Casimir bounds for Ni₁₂ as a 12-site fragment of the square lattice

All 12 sites are Ni²⁺ (s = 1). H = Σ J Sᵢ·Sⱼ over 15 bonds (model values, cm⁻¹):
J = 4 on 1–2, 1–6, 2–3, 2–7, 3–4, 3–8, 5–6, 5–10, 6–7, 6–11, 7–8, 7–12, 9–10, 10–11, 11–12
Bound E₀, the lowest of its 531,441 energies, by splitting H into solvable pieces.

Bounds are rounded outwards (lower ones down, upper ones up). Gaps, the slack and its shares come from the printed numbers.

If H is a sum of pieces, E₀ is at least the sum of their lowest eigenvalues. S(A) sums the spins on the sites A, so S(A)² = Σ s(s+1) + 2Σ Sᵢ·Sⱼ. Two such spins of sizes a and b, coupled to c (written a ⊗ b → c), have S(A)·S(B) = [c(c+1) − a(a+1) − b(b+1)]/2. Images are under (1 12)(2 11)(3 10)(4 9)(5 8)(6 7).

Minimizing each bond, E₀ ≥ −15×4×1×(1 + 1) = −120. That would need S₆·S(1,5,7,11) = −4×2 = −8, below its minimum −5.

A star is a site with some of its neighbours. A linear program shares the couplings among stars:
  4 S₃·S(2,4,8) ≥ −4×1×(3 + 1) = −16; likewise S₁₀·S(5,9,11)
  2 S₆·S(5,7,11) ≥ −2×1×(3 + 1) = −8; likewise S₇·S(2,6,8)
  4 S₁·S(2,6) ≥ −4×1×(2 + 1) = −12; likewise S₁₂·S(7,11)
  2 S₆·S(5,11) ≥ −2×1×(2 + 1) = −6; likewise S₇·S(2,8)
Pairs in several pieces get their full J: 2×2 = 4 on 2–7, 5–6, 6–7 (and pairs equivalent by symmetry). So E₀ ≥ −2×16 − 2×8 − 2×12 − 2×6 = −84. Bicliques such as S(1,7)·S(2,6) gain nothing.

Any state's mean energy bounds E₀ from above. A collinear state with 2, 4, 6, 8, 10, 12 down satisfies every bond and gives −15×4 = −60. In a coupled state Sᵢ acts as gᵢS(A) (projection theorem), with g = 1 at first. Joining A to B adds the energy K times the product S(A)·S(B), where K = Σ J gᵢgⱼ over the bonds between them:
  Align S(2,4,8) to 3: g = 1/3.
  Align S(5,9,11) to 3: g = 1/3.
  S(2,4,8) with S₃, 3 ⊗ 1 → 2: product (6 − 12 − 2)/2 = −4, K = 3×4×(1/3) = 4, energy −16; g scales by (12 − 4)/6 = 4/3 and −1/3.
  S(5,9,11) with S₁₀, 3 ⊗ 1 → 2: product (6 − 12 − 2)/2 = −4, K = 3×4×(1/3) = 4, energy −16; g scales by (12 − 4)/6 = 4/3 and −1/3.
  S(5,9,10,11) with S₇, 2 ⊗ 1 → 3: product (12 − 6 − 2)/2 = 2, K = 0, energy 0; g scales by (6 + 2)/12 = 2/3 and 1/3.
  S(5,7,9,10,11) with S₁₂, 3 ⊗ 1 → 2: product (6 − 12 − 2)/2 = −4, K = 4×(1/3) + 4×(8/27) = 68/27, energy −272/27; g scales by (12 − 4)/6 = 4/3 and −1/3.
  S(2,3,4,8) with S₆, 2 ⊗ 1 → 3: product (12 − 6 − 2)/2 = 2, K = 0, energy 0; g scales by (6 + 2)/12 = 2/3 and 1/3.
  S₁ with S(5,7,9,10,11,12), 1 ⊗ 2 → 3: product (12 − 2 − 6)/2 = 2, K = 0, energy 0; g scales by (2 + 2)/12 = 1/3 and 2/3.
  S(1,5,7,9,10,11,12) with S(2,3,4,6,8), 3 ⊗ 3 → 0: product (0 − 12 − 12)/2 = −12, K = 2×4×(8/27)×(1/3) + 4×(1/3)×(1/3) + 2×4×(64/243)×(1/3) + 2×4×(8/27)×(8/27) = 1924/729, energy −7696/243.
So E₀ ≤ −2×16 − 272/27 − 7696/243 < −73.744, with S = 0.

method | certified E₀ | relative gap to −76.598
15 bonds | ≥ −120.000 | 57%
+ 42 stars | ≥ −84.000 | 9.7%
+ 4 bicliques | ≥ −84.000 | 9.7%
+ mixtures of S(A)², S(B)², S(A)·S(B) on pairs, ≤ 6 connected sites, stars or bicliques (0.3 s) | ≥ −84.000 | 9.7%
SDP, ⟨O†O⟩ ≥ 0 for O linear in the spins (36 moments, <0.1 s) | ≥ −120.001 | 57%
SDP, O quadratic (1167 moments, 1 s) | ≥ −77.024 | 0.56%
collinear | ≤ −60.000 | 22%
coupled | ≤ −73.744 | 3.7%
matrix-product state (80 multiplets kept, S = 0, 0.5 s) | ≤ −76.598 | 0

Uncertified ⟨Sᵢ·Sⱼ⟩, averaged over images, in the matrix-product state (coupled state in brackets): −1.440 (−1.185) on 1–2, −1.228 (−1.333) on 1–6, −1.136 (−1.333) on 2–3, −1.171 (−1.053) on 2–7, −1.459 (−1.333) on 3–4, −1.301 (−1.333) on 3–8, −1.292 (−1.053) on 5–6, −1.092 (−1.185) on 6–7. The last split's slack, −76.598 + 84 = 7.402, divides among its pieces by how far their means in that state (from unrounded correlations) exceed their minima:
piece | mean | minimum | share with images
4 S₁·S(2,6) | −10.67 | −12 | 36%
2 S₆·S(5,11) | −4.93 | −6 | 29%
2 S₆·S(5,7,11) | −7.11 | −8 | 24%
4 S₃·S(2,4,8) | −15.59 | −16 | 11%